From density inequalities to an energy bound: Re⁵⁵⁺

Re⁵⁵⁺ (calcium-like rhenium) has 20 electrons and a fixed nucleus, with H = Σᵢ(−½∇ᵢ² − 75/rᵢ) + W (continuum, nonrelativistic, atomic units), where W sums 1/rᵢⱼ over 190 pairs. A state with density ρ has kinetic energy T ≥ K∫ρ^(5/3) with K = 2.235 (Lieb–Thirring, with Frank, Hundertmark, Jex and Nam's constant), and ⟨W⟩ ≥ D(ρ) − C∫ρ^(4/3) with C = 1.68 (Lieb–Oxford), where D is the Hartree energy. Use them to bound Re⁵⁵⁺'s lowest energy E.

Bounds are rounded outwards (lower ones down, upper ones up). Gaps and percentages come from the printed numbers.

The Hartree–Fock determinant [Ar] 3d² ³F gives E ≤ −12853. It has T = 12854 against K∫ρ^(5/3) = 9324, and a repulsion 176 below its Hartree energy against the allowance C∫ρ^(4/3) = 374 (ρ spherically averaged). So Lieb–Thirring gives away 3530, or 27% of T, and Lieb–Oxford 198.

Without W, Lieb–Thirring gives E ≥ −1.471 × 75² × 20^(1/3) ≥ −22461, where the exact shells give −75²(2/2 + 8/8 + 10/18) ≥ −14375. To keep W, use D(ρ) ≥ ∫Vρ − D(σ), which drops D(ρ − σ) ≥ 0. Here σ is a sum of Gaussians of charges q and radii a, with the potential V = Σq erf(r/a)/r. Then E ≥ 20μ − D(σ) + ∫min[Kρ^(5/3) − Cρ^(4/3) − (75/r − V + μ)ρ], minimized over ρ at each point. With (q, a) = (0.21, 0.0025), (1.3, 0.012), (4.6, 0.036), (13.9, 0.095) and μ = −240, E ≥ −20587. That is still 6212 below the bare shells.

Instead, apply Lieb–Thirring only to a share ε of T, just to tame the concave term, and keep the rest exact. As f(ρ) = εKρ^(5/3) − Cρ^(4/3) ≥ −C²ρ/(4εK), that costs about εT + 20C²/(4εK) = 12854ε + 6.31/ε, which suggests ε ≈ 0.022. The full bound is best at ε = 0.022, which leaves 20 electrons in h = −0.489∇² − 75/r + V − C²/(0.088K), a shift of about 14.4. Then (q, a) = (1.3, 0.012), (6.3, 0.049), (12.3, 0.15) gives D(σ) ≤ 1638.9 (the unrounded sum of self-energies near 56.2, 323, 402 and cross terms near 183, 120, 554) and, per electron, the lower bounds 1s² −2590.2, 2s² −547.3, 2p⁶ −531.2, 3s² −222.4, 3p⁶ −216.0, 3d² −205.5, so E ≥ −11614.0 − 1638.9 ≥ −13253.

A better line under f is a tangent to its convex envelope g, taken at the local value of σ: f(ρ) ≥ g(σ) + g′(σ)(ρ − σ). For ε = 0.029, g = f above ρ = (C/(2εK))³ = 2177, where the determinant has about 6.3 electrons. Now h = −0.4855∇² − 75/r + V + g′(σ), with (q, a) = (0.17, 0.0061), (1.3, 0.014), (6.2, 0.05), (12.2, 0.15). The tables give its terms at a few radii (adding V's parts as rounded), and then its filled levels beside the unscreened ones.

r | σ | V | g′(σ)
0.01 | 69400 | 17 + 89 + 138 + 92 = 336 | 90.4
0.02 | 19300 | 8 + 62 + 133 + 91 = 294 | 17.6
0.05 | 3860 | 3 + 26 + 104 + 88 = 221 | −8.56
0.1 | 579 | 2 + 13 + 62 + 80 = 157 | −10.9
0.2 | 110 | 0.8 + 6.5 + 31.0 + 57.4 = 95.7 | −10.9
0.5 | 0.0097 | 0.3 + 2.6 + 12.4 + 24.4 = 39.7 | −10.9

subshell | electrons | −75²/(1.942n²) | determinant's orbital energy | level ≥
1s | 2 | −2896 | −2569 | −2546.4
2s | 2 | −724 | −540 | −542.9
2p | 6 | −724 | −524 | −529.2
3s | 2 | −322 | −212 | −219.4
3p | 6 | −322 | −205 | −213.5
3d | 2 | −322 | −196 | −203.7

With D(σ) ≤ 1641.9 (the unrounded sum of self-energies near 1.89, 48.2, 307, 396 and cross terms near 16.3, 23.6, 15.6, 175, 119, 540) and ∫[σg′(σ) − g(σ)] ≤ 81.1, E ≥ −11481.0 − 1641.9 − 81.1 ≥ −13204. Other shares, with σ refitted, give:

ε | constant shift: E ≥ | tangent: E ≥ | gain
0.007 | −13671 | −13671 | none
0.01 | −13439 | −13438 | 1
0.06 | −13594 | −13280 | 314
0.1 | −14152 | −13428 | 724

Evaluating each step in the determinant splits the gap (uncertified):

step | constant, ε = 0.022 | tangent, ε = 0.029
Lieb–Oxford | 198.0 | 198.0
Lieb–Thirring on εT | 77.7 | 102.4
replacing f by a line | 118.0 | 45.8
D(ρ − σ) | 0.4 | 0.4
the rest (orbital relaxation, mesh and rounding) | 5.9 | 4.4

The pointwise, constant and tangent bounds miss the determinant by 60%, 3.1% and 2.7% of its energy. In the last, Lieb–Oxford causes 56% of the gap. The bound −13204 closes 77% of the bare shells' gap. Onsager's smearing, which needs no share of T, gives the best bound, E ≥ −13012. The pointwise, constant and tangent bounds took 0.4, 0.6 and 3 seconds, but the constant one started from the σ of Onsager's bound, which took 2.